Random isotopes in a harmonic simple orthorhombic lattice: the zero-point energy

Atoms of mass 1 on the infinite simple orthorhombic lattice have one displacement x each. A site has 2 a-axis bonds, 2 b-axis bonds and 2 c-axis bonds. A bond costs ½K(x_i − x_j)², with K = 4 (a-axis), 8 (b-axis) and 1 (c-axis). Independently, with probability 3/4, each atom has its mass multiplied by 1/4.
Bound the quantum ground-state energy per atom, e, with ħ = 1.

Bounds and ranges, including those in percent, are rounded outwards (lower ends down, upper ends up). Gaps and other percentages come from the printed bounds.

Let ξ = 1 or 4 be the factor on an atom's inverse mass, so that ξ_k = ⟨ξᵏ⟩ = 13/4, 49/4, 193/4, 769/4. With D the force-constant matrix in mass-weighted coordinates, e = ½ tr √D per atom. This is 2.4538 to 2.4540 if every ξ = 1, and 4.9076 to 4.9080 if every ξ = 4. It is jointly concave in the ξ's and, as a trace norm, jointly convex in their square roots. By Jensen's inequality, the uniform crystal with ξ = 13/4 gives e ≤ 4.424, and that with ξ = 49/16 = ⟨√ξ⟩² gives e ≥ 4.294. The latter is also the energy of two pure domains, up to rounding.

At most μ₀ = 1 mode per atom can have ω > 0. The moments μ_k = tr Dᵏ per atom are sums over closed walks on the atoms. Staying has the weight 26/m, and stepping along a bond −K/m. Using one atom j times brings a factor ξ_j:
μ₁ = 26ξ₁ = 169/2
μ₂ = 676ξ₂ + 162ξ₁² = 79937/8
μ₃ = 17576ξ₃ + 12636ξ₁ξ₂ = 5404451/4
μ₄ = 456976ξ₄ + 438048ξ₁ξ₃ + 227730ξ₂² + 35076ξ₁²ξ₂ + 8832ξ₁⁴ = 3139882099/16

Now 2e sums ω over the modes, and μ_k sums ω²ᵏ. By Hölder's inequality, e ≤ ½√(μ₀μ₁) ≤ 4.5962 and e ≥ ½√(μ₁³/μ₂) ≥ 3.8853. Polynomials that are nonnegative for ω ≥ 0 and have no odd power beyond ω, summed over the modes, do better:
(ω − 6)²(ω − 12)²(ω² + 36ω + 396) = ω⁶ − 432ω⁴ + 97200ω² − 839808ω + 2052864 ≥ 0, so 1679616e ≤ 2052864μ₀ + 97200μ₁ − 432μ₂ + μ₃, or e ≤ 4.3467.
ω(ω − 8)²(ω − 12)²(31ω³ + 1240ω² + 17776ω + 96000) = 31ω⁸ − 13472ω⁶ + 2207488ω⁴ − 204816384ω² + 884736000ω ≥ 0, so 1769472000e ≥ 204816384μ₁ − 2207488μ₂ + 13472μ₃ − 31μ₄, or e ≥ 4.1640.

Such polynomials with n double roots need the moments up to μ_2n, and the best roots are Gauss nodes. The moments are exact, from an expansion in the fluctuations of ξ with the listed number of terms.
n | μ_2n/μ_(2n−1) | terms | e ≥ | e ≤ | gap/upper bound | seconds from n − 1 to n
2 | 145 | 780 | 4.1683 | 4.3467 | 4.1% | 0.008
3 | 157 | 6588 | 4.2509 | 4.3136 | 1.5% | 0.02
4 | 165 | 52116 | 4.2801 | 4.3062 | 0.61% | 0.1
5 | 170 | 399756 | 4.2907 | 4.3037 | 0.30% | 1
6 | 173 | 3027768 | 4.2954 | 4.3027 | 0.17% | 12
In all, 4.2954 ≤ e ≤ 4.3027.

The random mixture lies 0.02% to 0.20% above two pure domains, so zero-point motion strictly favours demixing. At other probabilities, with n = 5 or the domains for the lower bound:
probability | μ₁ | μ₂ | e ≥ | e ≤ | excess over domains
0.1 | 33.8 | 1963.78 | 2.6991 (domains) | 2.7053 | at most 0.23%
0.25 | 45.5 | 3707.125 | 3.0672 (domains) | 3.0773 | at most 0.33%
0.5 | 65 | 6758.5 | 3.6807 (domains) | 3.6930 | at most 0.34%
0.9 | 96.2 | 12019.78 | 4.6622 (domains) | 4.6676 | at most 0.12%